Stretching zero-point energy of 5-methylisothiazole

Consider the 5 bonds to hydrogen of 5-methylisothiazole (SMILES Cc1ccns1), leaving out all other motion: 1 and 2 are C–H (1.102 Å, a = 1.95 Å⁻¹); 3 is C–H (1.100 Å, a = 1.93 Å⁻¹); 4 is C–H (1.091 Å, a = 1.91 Å⁻¹); 5 is C–H (1.095 Å, a = 1.92 Å⁻¹). With Δrᵢ a bond's extension and aᵢ its Morse parameter, let xᵢ = aᵢΔrᵢ ∈ ℝ, pᵢ = −i∂/∂xᵢ and yᵢ = 1 − exp(−xᵢ). Wilson's kinetic matrix and B3LYP/def2-SVP force constants, rounded and without couplings under 0.4%, give symmetric matrices g and f. In cm⁻¹, H = p·gp + y·fy, with

p·gp = 68.9(p₁² + p₂²) + 67.5p₃² + 66.1p₄² + 66.8p₅² − 3.2p₁p₂ − 3.3(p₁p₃ + p₂p₃),
y·fy = 34700(y₁² + y₂²) + 36200y₃² + 39200y₄² + 37900y₅² + 480y₁y₂ + 300(y₁y₃ + y₂y₃).

Bound its lowest eigenvalue E. All claims are about this model, not about experiment.

Bounds, including any figure marked "at least", are rounded outwards (lower ones down, upper ones up); within lower bounds, ε and d·η/2 are rounded up, and the bonds' energies down, while the full N is shrunk slightly. The percentages below come from the printed numbers.

Uncoupled, each bond would be a Morse oscillator with energy √(gᵢᵢfᵢᵢ) − gᵢᵢ/4, in all 2·1529.0059 + 1546.2949 + 1593.1706 + 1574.4380 = 7771.9153. Since |2gᵢⱼpᵢpⱼ| ≤ ε(gᵢᵢpᵢ² + gⱼⱼpⱼ²) for ε = |gᵢⱼ|/√(gᵢᵢgⱼⱼ), and likewise for f, paying for the cross terms leaves the shares (0.951, 0.951, 0.95, 1, 1) of the gᵢᵢ and (0.988, 0.988, 0.99, 1, 1) of the fᵢᵢ. So E ≥ 2·1482.41 + 1499.92 + 1593.17 + 1574.43 = 7632.34, and with one quantum in bond 1 the next level is at least 10498.89.

Completing a square with any vector field F(x) gives p·gp ≥ div F − F·g⁻¹F. Take F = N(y − η) for a matrix N with diagonal d, so that div F = Σdᵢ(1 − yᵢ), and put η = f⁻¹d/2. What remains is a quadratic form, and

E ≥ tr N − d·η/2 whenever f − Nᵀg⁻¹N ⪰ 0.

For N = diag(1517.4, 1517.4, 1531.4, 1609.6, 1591.1) that matrix has the pivots 1240, 994, 7.30, 4.66, 1.81, and E ≥ 7766.9 − 82.10. The choice N = √(gf) makes the matrix vanish. Its trace is half the sum of the harmonic frequencies 3042.6, 3117.3, 3149.4, 3182.3, 3219.4, which before their rounding is at least 7855.4763. It has d = (1545.89, 1545.89, 1562.85, 1609.70, 1591.14) and η = (0.0220, 0.0220, 0.0214, 0.0205, 0.0210), whose unrounded values give d·η/2 ≤ 84.0070. A rounded version that passes the test exactly is N = [1545.89, −12.77, −16.03, 0, 0; −12.77, 1545.89, −16.03, 0, 0; −15.35, −15.35, 1562.85, 0, 0; 0, 0, 0, 1609.69, 0; 0, 0, 0, 0, 1591.13], which gives 7771.443.

From above, take the product of exp(−bᵢ(1 − mᵢ)xᵢ + bᵢyᵢ), with b = (22.44, 22.44, 23.16, 24.35, 23.82) and means ⟨y⟩ = m = (0.022, 0.022, 0.0214, 0.0205, 0.021). Its energy is 3844.175 (kinetic) + 3844.392 (variances) + 83.870 (m·fm). Ritz's method multiplies it by polynomials in y. Each distance below is to the best opposite bound, 7771.476724 or 7771.476725, relative to the anharmonic correction 84.0070.

method | bound | distance | time
N diagonal | ≥ 7684.80 | 103% | 30 ms
N on bonds that meet (11 entries) | ≥ 7771.4693 | 0.0088% | 30 ms
N full (25 entries) | ≥ 7771.4693 | 0.0088% | 7 ms
degree 0 (1 function) | ≤ 7772.44 | 1.1% | 30 ms
degree 2 (21 functions) | ≤ 7771.492 | 0.018% | 30 ms
degree 4 (126 functions) | ≤ 7771.476749 | 3.0×10⁻⁵% | 40 ms
degree 6 (462 functions) | ≤ 7771.476725 | 1.2×10⁻⁶% | 40 ms

Temple's inequality, with the variance 0.001555 at degree 6 and the next level's bound 10498.89, gives E ≥ 7771.476724. That beats the full N. So 7771.476724 ≤ E ≤ 7771.476725 for 5-methylisothiazole, and the uncoupled value is too high by at least 0.43.

Forcing some entries of N to zero, and maximizing its trace again, shows what the 5 kinds of pair with the largest |NᵢⱼNⱼᵢ| are worth; the loss is the fall in the lower bound. Couplings are relative to the geometric mean of the diagonal, and the correlation of the y's is the Ritz state's.

pairs | bonds | in g | in f | correlation | loss
(1,3) (2,3) | C–H, C–H | −0.024 | 0.004 | −0.014 | 43
(1,2) | C–H, C–H | −0.023 | 0.007 | −0.015 | 25
(1,4) (2,4) | C–H, C–H | 0 | 0 | 0.000 | <0.3
(1,5) (2,5) | C–H, C–H | 0 | 0 | 0.000 | <0.3
(3,4) | C–H, C–H | 0 | 0 | 0.000 | <0.3

For other masses, recalculate the full N, and the Ritz value at degree 6 with b and m adapted to the new g. A deuteron on bond 1 makes g₁₁ = 37.12 and 7367.7324 ≤ E ≤ 7367.7409. A deuteron on bond 3 makes g₃₃ = 36.37 and 7363.1494 ≤ E ≤ 7363.1579. A deuteron on bond 4 makes g₄₄ = 35.61 and 7350.8834 ≤ E ≤ 7350.8908. A deuteron on bond 5 makes g₅₅ = 35.99 and 7355.9470 ≤ E ≤ 7355.9544. In this model deuterium therefore prefers bond 4 (C–H), by at least 5.0 cm⁻¹.

Gaps and ratios use the printed bounds unless stated. Intermediate decimals and uncertified values are each rounded from full precision. The final lower bound is from Temple's inequality. The rounded N that is printed proves less.